One electron in BH₄⁸⁺, with neighbouring nuclei 0.8 bohr apart

Nuclei of charges 5, 1, 1, 1 and 1 are fixed at the apex and then round the base of a square pyramid with all edges 0.8 bohr. In atomic units and in the continuum, an electron has h = −∇²/2 − Σ Zₖ/rₖ. Bound its lowest level E.

Final and intermediate bounds are rounded outwards (lower ones down, upper ones up), with their coefficients rounded in the safe direction and distances between nuclei down. Gaps come from the printed bounds.

1. The united atom. With kinetic shares 5/9, 1/9, 1/9, 1/9, 1/9, h is an average of atoms of charge 9, so E ≥ −9²/2 = −40.5.

2. One function on each nucleus. With K = (κ² − ∇²)/2, each 1/rₖ is K/κ on e^(−κrₖ) and at most K/(2κ) on its K-orthogonal complement (Coulomb Sturmians). In K's inner product their normalized overlap is S = (1 + κd)e^(−κd) at distance d. So h's nth level is at least −κ²/2 if Σ Zₖ + λₙ ≤ 2κ, where λₙ is the nth largest eigenvalue of SₖₗZₗ.
At κ = 7.01, S is at most 0.0243 (d = 0.8) and 0.0033 (d = 0.8√2), and λ₁ is at most the largest row sum with the weights 1, 0.031, 0.031, 0.031, 0.031:
nucleus 1: 5 + 0.124·0.0243 ≤ 5.004
nuclei 2, 3, 4 and 5: 1 + (5.062·0.0243 + 0.031·0.0033)/0.031 ≤ 4.972
As 9 + 5.004 ≤ 2·7.01, E ≥ −7.01²/2 ≥ −24.58.

3. A ball around each nucleus. For any vector field F, −∇² ≥ div F − F². Take F outward, of size Z(1 − x²) with x = r/a, in disjoint balls of radius a, and zero outside. In a ball that leaves the potential −W, with W ≤ Z²(1 − x²)²/2 + 2Zx/a + Σ Zₖ/(dₖ − ax), summed over the other nuclei at distances dₖ. That sum is convex, so it lies below its chord. The resulting quartic is convex for x ≥ 0.6, and below that x² − x⁴/2 ≥ 0.82x². Outside the balls the attraction is harmonic, so it peaks on a surface, where it's below W. Hence E ≥ −max W.
Nucleus 1, a = 0.48: the chord runs from 4/0.8 = 5 to 4/0.32 = 12.5, so
W ≤ 17.5 + 28.34x − 25x² + 25x⁴/2 ≤ max(17.5 + 0.6·28.34 − 0.36·20.5, 33.34) = 33.34.
Nuclei 2, 3, 4 and 5, a = 0.32: the chord runs from 7/0.8 + 1/1.131 ≤ 9.635 to 7/0.48 + 1/0.811 ≤ 15.82, so
W ≤ 10.135 + 12.44x − x² + x⁴/2 ≤ max(10.135 + 0.6·12.44 − 0.36·0.82, 22.075) ≤ 22.08.
So E ≥ −33.34.

4. A trial state. Put e^(−s) at nucleus 1, with s = 5r. Its kinetic energy is (1/2)·5², and its potential is 5·v(s), with v = 1/s − (1/s + 1)e^(−2s).
Charge 5 at the centre: v = 1.
Charge 4 at distance 0.8: s = 4 and v ≥ 0.24958.
So E ≤ (1/2)·5² − 5·(5 + 4·0.24958) ≤ −17.49.

Result: −24.58 ≤ E ≤ −17.49. Relative to the trial state's total binding, 17.49, the gaps are 132% (united atom), 40.5% (Sturmians) and 90.6% (balls). The nuclei repel by 24/0.8 + 2/(0.8√2) ≥ 31.76, so the total is at least 7.18, above the −25/2 of separated nuclei.

Second case. Nuclei of charges 5, 1, 1, 1 and 1 are fixed at the apex and then round the base of a square pyramid with all edges 1.2 bohr.

1. The united atom. As in the last case.

2. A ball around each nucleus.
Nucleus 1, a = 0.72: the chord runs from 4/1.2 ≤ 3.334 to 4/0.48 ≤ 8.334, so
W ≤ 15.834 + 18.89x − 25x² + 25x⁴/2 ≤ max(15.834 + 18.89²/(4·20.5), 22.224) ≤ 22.23.
Nuclei 2, 3, 4 and 5, a = 0.48: the chord runs from 7/1.2 + 1/1.697 ≤ 6.423 to 7/0.72 + 1/1.217 ≤ 10.55, so
W ≤ 6.923 + 8.294x − x² + x⁴/2 ≤ max(6.923 + 0.6·8.294 − 0.36·0.82, 14.717) ≤ 14.72.
So E ≥ −22.23.

3. A trial state. Put e^(−s) at nucleus 1, with s = 5r. Its kinetic energy is (1/2)·5², and its potential is 5·v(s), with v = 1/s − (1/s + 1)e^(−2s).
Charge 5 at the centre: v = 1.
Charge 4 at distance 1.2: s = 6 and v ≥ 0.16665.
So E ≤ (1/2)·5² − 5·(5 + 4·0.16665) ≤ −15.83.

Result: −22.23 ≤ E ≤ −15.83. Relative to the trial state's total binding, 15.83, the gaps are 156% (united atom) and 40.4% (balls). The nuclei repel by 24/1.2 + 2/(1.2√2) ≥ 21.17, so the total is at least −1.06, above the −25/2 of separated nuclei.

Third case. Nuclei of charges 5, 1, 1, 1 and 1 are fixed at the apex and then round the base of a square pyramid with all edges 2 bohr.

1. The united atom. As in the last case.

2. A ball around each nucleus.
Nucleus 1, a = 1.2: the chord runs from 4/2 = 2 to 4/0.8 = 5, so
W ≤ 14.5 + 11.34x − 25x² + 25x⁴/2 ≤ max(14.5 + 11.34²/(4·20.5), 13.34) ≤ 16.07.
Nuclei 2, 3, 4 and 5, a = 0.8: the chord runs from 7/2 + 1/2.828 ≤ 3.854 to 7/1.2 + 1/2.028 ≤ 6.327, so
W ≤ 4.354 + 4.973x − x² + x⁴/2 ≤ max(4.354 + 0.6·4.973 − 0.36·0.82, 8.827) ≤ 8.83.
So E ≥ −16.07.

3. A trial state. Put e^(−s) at nucleus 1, with s = 5r. Its kinetic energy is (1/2)·5², and its potential is 5·v(s), with v = 1/s − (1/s + 1)e^(−2s).
Charge 5 at the centre: v = 1.
Charge 4 at distance 2: s = 10 and v ≥ 0.099999.
So E ≤ (1/2)·5² − 5·(5 + 4·0.099999) ≤ −14.49.

Result: −16.07 ≤ E ≤ −14.49. Relative to the trial state's total binding, 14.49, the gaps are 180% (united atom) and 10.9% (balls). The nuclei repel by 24/2 + 2/(2√2) ≥ 12.70, so the total is at least −3.37, above the −25/2 of separated nuclei.